Density-matrix bounds for H₃SiCO as O–C–Si bends, (5e, 4o)

The model geometry is Cs, with these bond lengths in Å: C–O 1.17; Si–C 1.93; Si–H1 1.49; Si–H2, Si–H3 1.49. Angles: O–C–Si 135°, H1–Si–C 118°, H2–Si–C 104°. Dihedrals: H2–Si–C–O −122°, H1–Si–C–O 0°. From there the angle O–C–Si is set to θ = 90°, 105°, 120°, 135°, 150°, 165° and 180°, the two arms turning rigidly. At each point H is the Coulomb Hamiltonian of 5 electrons in the 4 natural orbitals of a ²A′ CASSCF/cc-pVDZ solution, with 13 inner orbitals (11 a′, 2 a″) kept full. This finite model is defined by its integrals in double precision, and its lower bounds say nothing about the continuum.

Orbitals at 135° (Cs labels; main atomic weights):
1 (a′): π(C–O); O 2p 69%, C 2p 25%
2 (a″): π(C–O); O 2p 67%, C 2p 32%
3 (a′): π*(C–O); C 2p 51%, O 2p 26%
4 (a″): π*(C–O); C 2p 65%, O 2p 31%

E(θ) is H's lowest doublet eigenvalue, in millihartree (mEh) from −403.353 hartree. The correlation energy will mean its depth below Φ, the high-spin determinant of these orbitals with most weight in that state. How do the lower bounds hold up along this path, and what do they prove about its shape?

Energy bounds are rounded outwards (lower ones down, upper ones up). The gaps and percentages that follow come from the printed numbers, and are rounded up where marked ≤.

⟨H⟩ is linear in the one- and two-electron density matrices (the moments), so its minimum under conditions that every state obeys is a lower bound, here certified in interval arithmetic. The minimizing moments are called the optimum. With annihilators a, occupations n = a†a and their total N, ⟨B†B⟩ ≥ 0 for any linear combination B of monomials aa (D), a†a† (Q) or a†a (G). For aaa (T1) or a†aa (T2), the three-electron terms cancel in ⟨B†B + BB†⟩ ≥ 0. With S_z = S = 1/2, the sum rules are ⟨X(N↑ − 3)⟩ = ⟨X(N↓ − 2)⟩ = ⟨XS₊⟩ = 0 for X = 1 or a†a.

Full CI gives the trial state Ψ (²A′), which is numerically exact, so the gaps below are the lower bounds' own slack.
θ | natural occupations | weight of Φ | correlation energy | E ≤
90° | 1.98 1.94 1.02 0.06 | 0.96 | 47.2 | −14.321
105° | 1.98 1.94 1.02 0.06 | 0.96 | 49.7 | −35.453
120° | 1.98 1.93 1.02 0.07 | 0.96 | 50.1 | −46.968
135° | 1.98 1.93 1.02 0.07 | 0.96 | 49.5 | −49.795
150° | 1.98 1.93 1.02 0.07 | 0.96 | 48.9 | −45.865
165° | 1.98 1.93 1.02 0.07 | 0.96 | 48.7 | −38.335
180° | 1.98 1.93 1.02 0.07 | 0.96 | 48.9 | −31.983

Lower bounds, with each gap as a share of the correlation energy:
θ | DQ | DQG | DQG+T1 | DQG+T1+T2
90° | −74.4 (127%) | −15.305 (2.1%) | −14.322 (≤ 0.0022%) | −14.322 (≤ 0.0022%)
105° | −98.5 (127%) | −36.519 (2.1%) | −35.454 (≤ 0.0021%) | −35.454 (≤ 0.0021%)
120° | −109.3 (124%) | −47.983 (2.0%) | −46.969 (≤ 0.0020%) | −46.969 (≤ 0.0020%)
135° | −110.4 (122%) | −50.739 (1.9%) | −49.797 (≤ 0.0041%) | −49.797 (≤ 0.0041%)
150° | −105.1 (121%) | −46.763 (1.8%) | −45.866 (≤ 0.0021%) | −45.866 (≤ 0.0021%)
165° | −97.4 (121%) | −39.229 (1.8%) | −38.336 (≤ 0.0021%) | −38.336 (≤ 0.0021%)
180° | −92.0 (123%) | −32.909 (1.9%) | −31.984 (≤ 0.0021%) | −31.984 (≤ 0.0021%)
mean seconds | 0.03 | 0.07 | 0.1 | 0.2

Next is the DQG optimum, uncertified. An eigenvalue is the least value of a condition's mean square over B with coefficients of norm 1 (– if above −10⁻⁵).
θ | DQG gap | largest difference from Ψ's occupations | T1 eigenvalue | T2 eigenvalue | gap closed by T1
90° | 0.984 | 0.0029 | −0.0016 | −0.0017 | 99.9%
105° | 1.066 | 0.0032 | −0.0018 | −0.0019 | 99.9%
120° | 1.015 | 0.0030 | −0.0018 | −0.0019 | 99.9%
135° | 0.944 | 0.0028 | −0.0017 | −0.0018 | 99.8%
150° | 0.898 | 0.0026 | −0.0016 | −0.0017 | 99.9%
165° | 0.894 | 0.0026 | −0.0015 | −0.0017 | 99.9%
180° | 0.926 | 0.0027 | −0.0016 | −0.0018 | 99.9%

At 90°, Ψ has the leading weights |2210⟩ 0.961, |1121⟩ 0.019, |2012⟩ 0.018 (digits are occupations of that point's natural orbitals, in order). The DQG optimum violates T1, for example on orbitals 1, 2 [π(C–O)] and 3, 4 [π*(C–O)]. Take B₁ = a₂↓a₂↑a₁↓ and B₂ = a₄↓a₃↓a₂↑ (braces are anticommutators).
rounded mean of | Ψ | DQG
{B₁†, B₁} = n₁↓n₂↑n₂↓ + (1−n₁↓)(1−n₂↑)(1−n₂↓) = 1 − n₁↓ − n₂↑ − n₂↓ + n₁↓n₂↑ + n₁↓n₂↓ + n₂↑n₂↓ | 0.9618 | 0.9600
{B₂†, B₂} = n₂↑n₃↓n₄↓ + (1−n₂↑)(1−n₃↓)(1−n₄↓) | 0.0072 | 0.0075
{B₁†, B₂} = −[n₂↑ + (1−n₂↑)]a†₁↓a†₂↓a₄↓a₃↓ = −a†₁↓a†₂↓a₄↓a₃↓ | 0.0825 | 0.0880
In the last column the cross term's size exceeds the Cauchy–Schwarz limit √(0.9600×0.0075) = 0.0849. For B = B₁ − 10B₂, ⟨B†B + BB†⟩ = 0.9600 + 100×0.0075 − 20×0.0880 = −0.0500, against 0.0318 in Ψ. Alone, this 2×2 block gives E ≥ −15.286, closing 1.9% of the gap.

At 105°, where the DQG gap is largest in mEh, Ψ has the leading weights |2210⟩ 0.957, |1121⟩ 0.021, |2012⟩ 0.020. The DQG optimum violates T1, for example on orbitals 1, 2 [π(C–O)] and 3, 4 [π*(C–O)]. Take B₁ = a₂↓a₂↑a₁↓ and B₂ = a₄↓a₃↓a₂↑.
rounded mean of | Ψ | DQG
{B₁†, B₁} = n₁↓n₂↑n₂↓ + (1−n₁↓)(1−n₂↑)(1−n₂↓) = 1 − n₁↓ − n₂↑ − n₂↓ + n₁↓n₂↑ + n₁↓n₂↓ + n₂↑n₂↓ | 0.9580 | 0.9559
{B₂†, B₂} = n₂↑n₃↓n₄↓ + (1−n₂↑)(1−n₃↓)(1−n₄↓) | 0.0075 | 0.0078
{B₁†, B₂} = −[n₂↑ + (1−n₂↑)]a†₁↓a†₂↓a₄↓a₃↓ = −a†₁↓a†₂↓a₄↓a₃↓ | −0.0839 | −0.0900
In the last column the cross term's size exceeds the Cauchy–Schwarz limit √(0.9559×0.0078) = 0.0863. For B = B₁ + 10B₂, ⟨B†B + BB†⟩ = 0.9559 + 100×0.0078 − 20×0.0900 = −0.0641, against 0.0300 in Ψ. Alone, this 2×2 block gives E ≥ −36.497, closing 2.1% of the gap.

At 135°, Ψ has the leading weights |2210⟩ 0.956, |2012⟩ 0.023, |1121⟩ 0.018. The DQG optimum violates T1, for example on orbitals 1, 2 [π(C–O)] and 3, 4 [π*(C–O)]. Take B₁ = a₂↓a₂↑a₁↓ and B₂ = a₄↓a₃↓a₂↑.
rounded mean of | Ψ | DQG
{B₁†, B₁} = n₁↓n₂↑n₂↓ + (1−n₁↓)(1−n₂↑)(1−n₂↓) = 1 − n₁↓ − n₂↑ − n₂↓ + n₁↓n₂↑ + n₁↓n₂↓ + n₂↑n₂↓ | 0.9570 | 0.9551
{B₂†, B₂} = n₂↑n₃↓n₄↓ + (1−n₂↑)(1−n₃↓)(1−n₄↓) | 0.0068 | 0.0070
{B₁†, B₂} = −[n₂↑ + (1−n₂↑)]a†₁↓a†₂↓a₄↓a₃↓ = −a†₁↓a†₂↓a₄↓a₃↓ | −0.0791 | −0.0850
In the last column the cross term's size exceeds the Cauchy–Schwarz limit √(0.9551×0.0070) = 0.0818. For B = B₁ + 10B₂, ⟨B†B + BB†⟩ = 0.9551 + 100×0.0070 − 20×0.0850 = −0.0449, against 0.0550 in Ψ. Alone, this 2×2 block gives E ≥ −50.717, closing 2.3% of the gap.

One point's lower bound and another's upper bound enclose E(180°) − E(135°), which the trial energies put at 17.812.
conditions | at least | at most | width over that
DQG | −32.909 − (−49.795) = 16.886 | −31.983 − (−50.739) = 18.756 | 10%
DQG+T1 | −31.984 − (−49.795) = 17.811 | −31.983 − (−49.797) = 17.814 | 0.017%
DQG+T1+T2 | −31.984 − (−49.795) = 17.811 | −31.983 − (−49.797) = 17.814 | 0.017%
DQG proves that 135° is the lowest of these points in this orbital space, whereas DQ cannot rule out 90°, 105°, 120°, 150°, 165° or 180°.